SU(2) electrons at fillings 2/5, 4/5 and 4/3 of graphene's N = 1 Landau level, with bare Coulomb repulsion

Electrons with two degenerate flavours on the infinite plane are confined to graphene's N = 1 Landau level, with ν particles per flux quantum. Lengths are in magnetic lengths ℓ, and energies in e²/ℓ. The pair potential is v(r) = 1/r, with transform v̂(k) = 2π/k. The level's form factor is F = 1 − (1/4)x, with x = k². We bound ε, the least interaction energy per particle less the uniform mean field, over all flavour states, in this projected model.

Bounds are rounded outwards: lower ones and their terms down, and upper ones (the trial states' energies) up. Gaps and percentages come from the printed numbers.

The guiding centres Rⱼ have a structure factor s = ⟨|Σⱼ exp(ik·Rⱼ)|²⟩/N ≥ 0, averaged over angles and without the mean density's peak. Write x = k² and [f] = ∫s f exp(−x/2) dx. A particle has on average aₘ = 2ν − 2(−1)ᵐ + [Lₘ] ≥ 0 partners of relative angular momentum m, with Laguerre's Lₘ(x). Swapping a pair's flavours gives −(−1)ᵐ, so the SU(2) generators' structure factor, also nonnegative, has moments [Lₘ]′ = 3 − (3/2)aₘ for even m and −3 + (1/2)aₘ for odd m. Pairs of holes can't be negative in number either, so aₘ ≥ 12 − 12/ν for odd m and 4 − 4/ν for even m. With U = (1 − (1/4)x)²/(2√x), ε = ε₀ + [U]/2, where ε₀ = −½∫U exp(−x/2) dx = −0.43083, rounded down. Since s ≥ 0, any W ≤ U has [W] ≤ [U], and any Y ≥ 0 has [Y] ≥ 0. A certificate is a W whose moment the constraints bound from below. Interval arithmetic proves each inequality for all x > 0.

ν = 2/5.
W = 0.17365L₀ + 0.0717L₁ + 0.0303L₂ + 0.0028L₃ = 0.27845 − 0.1407x + 0.0387x²/2 − 0.0028x³/6 ≤ U
Y = 0.0001L₀ ≥ 0

x | 0.5 | 1 | 2 | 3.1 | 4 | 7 | 12.9
U | 0.5414 | 0.2812 | 0.0884 | 0.0144 | 0 | 0.1063 | 0.6892
W | 0.2129 | 0.1566 | 0.0707 | 0.0143 | −0.0046 | 0.0816 | 0.6817
Y | 0.0001 | 0.0001 | 0.0001 | 0.0001 | 0.0001 | 0.0001 | 0.0001

So [W] − [Y]′ = 0.2586 − 0.5569ν + 0.1738a₀ + 0.0717a₁ + 0.0303a₂ + 0.0028a₃, and ε ≥ −0.4309 + 0.0179 = −0.4130.

ν = 4/5. No short certificate was found that gains much.

ν = 4/3. No short certificate was found that gains much.

Upper bounds come from Hartree–Fock states with full flavours and one partly filled. Uniform occupation f of a flavour gives its particles fε₀.

State | ν = 2/5 | ν = 4/5 | ν = 4/3
uniform occupation | −0.172 | −0.3446 | −0.3590
stripes | −0.331 (period 4.2) | −0.3887 (period 5) | −0.4016 (period 4.3)
triangular Wigner crystal | −0.354 | −0.3995 (of holes) | −0.4096
triangular crystal of 2-particle bubbles | −0.327 | −0.3757 (of holes) | −0.3984
triangular crystal of 3-particle bubbles | −0.292 | – | −0.3858

Optimized lower bounds follow, first from the pair constraints up to a given m, and last with one group of them left out.

Constraints | ν = 2/5 | ν = 4/5 | ν = 4/3 | Time
s ≥ 0 alone | −0.431 | −0.4309 | −0.4309 | –
m ≤ 1 | −0.427 | −0.4309 | −0.4309 | 0.08 s
m ≤ 3 | −0.413 | −0.4309 | −0.4309 | 0.1 s
m ≤ 5 | −0.413 | −0.4309 | −0.4309 | 0.1 s
m ≤ 7 | −0.413 | −0.4309 | −0.4308 | 0.1 s
m ≤ 11 | −0.412 | −0.4309 | −0.4308 | 0.2 s
m ≤ 15 | −0.411 | −0.4309 | −0.4308 | 0.3 s
m ≤ 19 | −0.411 | −0.4309 | −0.4308 | 0.3 s
m ≤ 19 without aₘ ≥ 0 | −0.431 | −0.4309 | −0.4308 | –
m ≤ 19 without the flavour channel | −0.413 | −0.4309 | −0.4308 | –
m ≤ 19 without hole pairs | – | – | −0.4309 | –

With gaps relative to the best trial energy:
At ν = 2/5, −0.411 ≤ ε ≤ −0.354 (16%); at maximal polarization, the pair constraints of the one partly filled flavour give ε ≥ −0.409.
At ν = 4/5, −0.4309 ≤ ε ≤ −0.3995 (7.9%); at maximal polarization, the pair constraints of the one partly filled flavour give ε ≥ −0.4039.
At ν = 4/3, −0.4308 ≤ ε ≤ −0.4096 (5.2%); at maximal polarization, the pair constraints of the one partly filled flavour give ε ≥ −0.4204.

The first amplitudes at the relaxations' optima are uncertified, and 0 means under 0.0005. They're left out for ν = 4/5 and ν = 4/3.

m | 0 | 1 | 2 | 3 | 4 | 5 | 6 | 7
pseudopotential Vₘ | 0.706 | 0.492 | 0.376 | 0.293 | 0.252 | 0.225 | 0.205 | 0.189
ν = 2/5: aₘ with pair constraints | 0 | 0 | 0 | 0.83 | 3.48 | 1.86 | 0 | 0
in the best trial state | 0 | 0.58 | 0 | 2.01 | 0 | 2.11 | 0 | 1.28